Completing the square for He₃H₂⁷⁺ as a piece of the face-centred cubic lattice

Nuclei 1–5, of charges 2, 1, 1, 2, 2, are fixed at (0,1,1), (1,1,0), (1,1,2), (2,0,0) and (2,2,2), in units of 1.2/√2. An electron in ℝ³, at distances r₁, …, r₅ from them, has H = −½Δ − 2/r₁ − 1/r₂ − 1/r₃ − 2/r₄ − 2/r₅ in atomic units. We bound its ground energy E from below by an inequality that holds point by point.

Bounds are rounded outwards (lower ones down, upper ones up), and the proved floor on W also leaves a small margin. Gaps, and the percentages of them closed, come from the printed numbers.

For any real vector field F, ‖∇ψ + Fψ‖² ≥ 0 shows that E is at least the infimum of W = V + ½div F − ½|F|², V being H's potential. With unit vectors uᵢ pointing away from the nuclei, div uᵢ = 2/rᵢ. So F = 2u₁ + u₂ + u₃ + 2u₄ + 2u₅ cancels V exactly, but reaches |F| = 8 far away and proves only E ≥ −32.

The point group C₂ makes the sites within {2,3} and {4,5} equivalent. The distances are
site | to 1 | to 2 | to 3 | to 4 | to 5
1 | 0 | 1.2 | 1.2 | 2.08 | 2.08
2 | 1.2 | 0 | 1.70 | 1.2 | 2.08
4 | 2.08 | 1.2 | 2.08 | 0 | 2.4

Keep those cusps but let F = Σ fᵢuᵢ weaken with tᵢ = rᵢ/(rᵢ + 1.5). Then V + ½div F = Σ [(fᵢ − Zᵢ)/rᵢ + ½uᵢ·∇fᵢ], Zᵢ being the charges. Tuning the coefficients, and then searching among round ones nearby, gives
f₁ = 2 − 2.5t₁ − 2t₁² + 2.5t₁(t₂+t₃) + 1.5t₁(t₄+t₅),
f₂ = 1 − 4t₂ − 5.5t₂² + 0.5t₂t₁ + 2.5t₂t₃ + 2t₂t₄ + t₂t₅,
f₄ = 2 − 1.5t₄ − 3t₄² + t₄t₁ + 3t₄t₂ − t₄t₃ + 0.5t₄t₅,
and the others by symmetry. Far away every t is 1, so Σ fᵢ = 5.5 + 2×(−2.5) + 2×1 = 2.5 and W = −3.125. At some nearer points, in floating point, with W from the two rounded columns before it:
point | all tᵢ | all fᵢ | V + ½div F | ½F² | W
centroid | 0.40 0.37 0.37 0.48 0.48 | 1.98 −0.27 −0.27 1.25 1.25 | −6.127 | 0.208 | −6.335
midway 1–2 | 0.29 0.29 0.47 0.51 0.57 | 2.13 0.24 −0.93 0.93 1.12 | −5.343 | 0.440 | −5.783
midway 2–4 | 0.51 0.29 0.55 0.29 0.59 | 1.93 0.20 −1.49 1.65 1.25 | −5.450 | 0.197 | −5.647
midway 2–3 | 0.36 0.36 0.36 0.49 0.49 | 2.02 −0.24 −0.24 1.18 1.18 | −6.133 | 0.218 | −6.351
midway 1–4 | 0.41 0.29 0.47 0.41 0.57 | 2.02 0.20 −0.95 1.33 1.16 | −5.822 | 0.380 | −6.202
At a nucleus W stays finite, but can depend on the direction of approach: −5.75 ± 0.51 at 1, −5.87 ± 0.43 at 2 and −6.03 ± 0.15 at 4. The lowest value that a search finds is −6.370, at the distances 0.51, 1.3, 1.2, 1.9, 2.2 from the nuclei. Points prove nothing between them, so interval arithmetic covers space, up to symmetry, with about 80000 boxes, and proves W ≥ −6.38 in all of them and beyond. Hence E ≥ −6.38.

W is concave in the coefficients, so tuning them is a convex problem. The proved floors below come from unrounded coefficients, tuned with a penalty on their size and a margin far away to spare boxes; the last column is the optimum without those, on sample points and uncertified. If ten million boxes give no proof, the penalty is raised, and the table counts only the last try. Gaps are measured from the top of −6.010 ≤ E ≤ −5.981, which 11 Sturmian shells give in 1.3 s.
terms in fᵢ | coefficients | E ≥ | gap/(−E) | boxes | time | optimum
tᵢ | 3 | −9.05 | 51% | 5000 | 0.3 s | −8.97
up to tᵢ² | 6 | −8.8 | 47% | 300000 | 0.6 s | −8.70
up to tᵢ⁴ | 12 | −6.76 | 13% | 90000 | 0.4 s | −6.73
up to tᵢ², tᵢtⱼ | 16 | −6.29 | 5.2% | 300000 | 1.6 s | −6.27
up to tᵢ³, tᵢtⱼ | 19 | −6.19 | 3.5% | 400000 | 2.1 s | −6.18
up to tᵢ⁴, tᵢtⱼ, tᵢ²tⱼ, tᵢtⱼ² | 42 | −6.072 | 1.5% | 7000000 | 22 s | −6.063

From the optimum −8.70, two more powers of tᵢ close 72% of the gap, and the products tᵢtⱼ instead close 89%. Leaving out one product and its symmetric partners lowers the optimum −6.27 to −6.37 for t₂t₄ (1.2 apart) and −6.33 for t₁t₂ (1.2 apart), but widens the fourth row's optimal gap by under a fifth for t₁t₄ (2.08 apart), t₂t₃ (1.70 apart), t₂t₅ (2.08 apart) or t₄t₅ (2.4 apart).